Zero-point energy of FZnBr with the exact kinetic energy

In FZnBr, let ρ₁ and ρ₂ be the vectors from the central Zn to F and Br, in units of 1.751 and 2.225 Å, and θ the angle between them. Put uᵢ = 1/|ρᵢ|, zᵢ = 1 − uᵢ and d = cos θ + 1. With the commonest isotopes and the centre of mass removed, in cm⁻¹,

H = −0.2894∇₁² − 0.04315∇₂² − (0.2933∇₁ + 0.2308∇₂)² + V₁ + V₂ + (0.2894u₁² + 0.04315u₂²)(37100d + 2100d²) + W,
V₁ = 295000z₁² − 338000z₁³ + 9000000z₁⁶,
V₂ = 272000z₂² − 388000z₂³ + 20000000z₂⁶,
W = −2000z₁z₂.

The potential was fitted to B3LYP/def2-TZVPP gradients near equilibrium, except for the sixth powers, which were added to keep each Vᵢ above most of its quadratic term. The rounded numbers define H. Bound the lowest of its levels E₀ ≤ E₁ ≤ … with zero angular momentum. All claims are about this model, not about experiment.

Bounds, including any figure marked "at least", are rounded outwards (lower ones down, upper ones up), and the coefficients of inequalities in the safe direction. Gaps and percentages come from the printed bounds.

Three steps lead to a solvable operator below H. The term with the sum of gradients is the central Zn atom's kinetic energy, which is nonnegative and is dropped. By Sturm's theorem V₁ ≥ 241000z₁² and V₂ ≥ 222000z₂². And completing squares, −2000z₁z₂ ≥ −634z₁² − 1580z₂².

At zero angular momentum ψ depends only on the lengths ρᵢ and on c = cos θ, and on ρ₁ρ₂ψ each −∇ᵢ² acts as −∂²/∂ρᵢ² + uᵢ²L², with L² = −∂_c(1 − c²)∂_c. What is left therefore separates, since both bonds see the same angular operator L² + 37100d + 2100d². Its lowest levels λ are at least 271.95, 816.08 and 1359.54, as found in Legendre polynomials with the potential among high degrees replaced by its minimum.

Each bond is then a Kratzer problem k(−∂²/∂ρ² + λu²) + Dz², with levels D(1 − g/n²) for g = D/k and n = v + ½ + √(g + λ + ¼), v = 0, 1, …. For Zn–F, k = 0.2894 and D = 241000 − 634 = 240366, so g ≈ 830567 and the lowest has n − √g ≈ 0.649326 and an energy of at least 342.14. For Zn–Br, k = 0.04315 and D = 222000 − 1580 = 220420, so g ≈ 5108230 and the lowest has n − √g ≈ 0.560217 and an energy of at least 109.22. Adding the two bonds' energies at the same λ, for quanta (v₁, v₂, angular), gives E₀ ≥ 451.36 from (0, 0, 0), E₁ ≥ 631.83 from (0, 0, 1), E₂ ≥ 646.14 from (0, 1, 0) and E₃ ≥ 811.87 from (0, 0, 2) (200 ms).

That bound on E₀ is 157 under the best upper bound below, or 26% of E₀. In the best trial state below (uncertified), the central atom's kinetic energy accounts for 99 of it, the lowered stretching curves for 44 and the cross terms for 1; the other 13 is gained by relaxing the state.

Temple's inequality needs a bound on E₁ above E₀ ≈ 608.5, and 631.83 leaves a margin of only 23. Call the separable operator H₀. The levels of H₀ + t(H − H₀) rise with t, so a lower bound at one t holds at all larger t, and for H. If at some t a level's Ritz value is under the known bound on the next, Lehmann's method bounds that level and all lower ones from below. Starting from the separable state (0, 0, 2), with 520 functions (26 s):

t | known | Ritz value of the level beneath, at this t | new bounds
0.56 | E₃ ≥ 811.87 | 802.3 | E₂ ≥ 802.2
0.7 | E₂ ≥ 802.2 | 790.3 | E₁ ≥ 790.2

Now take ρ₁^887.2 exp(−886ρ₁) ρ₂^1681.2 exp(−1680ρ₂) (1 − cos θ)^202 times a polynomial in ρ₁, ρ₂ and cos θ. All integrals are rational multiples of its norm (3.1 s). The Ritz energy ε is an upper bound, and with E₁ ≥ 790.2 and the variance σ², Temple's lower bound is ε − σ²/(790.2 − ε), provided that the denominator is positive.

degree | functions | ε | σ² | Temple's bound | gap/E₀
0 | 1 | 616 | 6773 | 576 | 6.6%
2 | 10 | 608.7 | 332.1 | 606.8 | 0.31%
4 | 35 | 608.484 | 13.31 | 608.410 | 0.012%
6 | 84 | 608.4783 | 0.4166 | 608.4759 | 0.00039%
8 | 165 | 608.478093 | 0.01031 | 608.478035 | 9.5×10⁻⁶%
10 | 286 | 608.478090 | 0.0002049 | 608.478088 | 3.3×10⁻⁷%

So 608.478088 ≤ E₀ ≤ 608.478090 for FZnBr. The harmonic frequencies of this H are 678.42, 296.96, 122.41 and 122.41, and half their sum, 610.1, is too high by at least 1.6. The best state has ⟨z₁⟩ = 0.00242, ⟨z₂⟩ = 0.00130 and ⟨d⟩ = 0.0050, uncertified.

Gaps and ratios use the printed bounds unless stated. Intermediate decimals and uncertified values are each rounded from full precision. The final lower bound is the row of degree 10.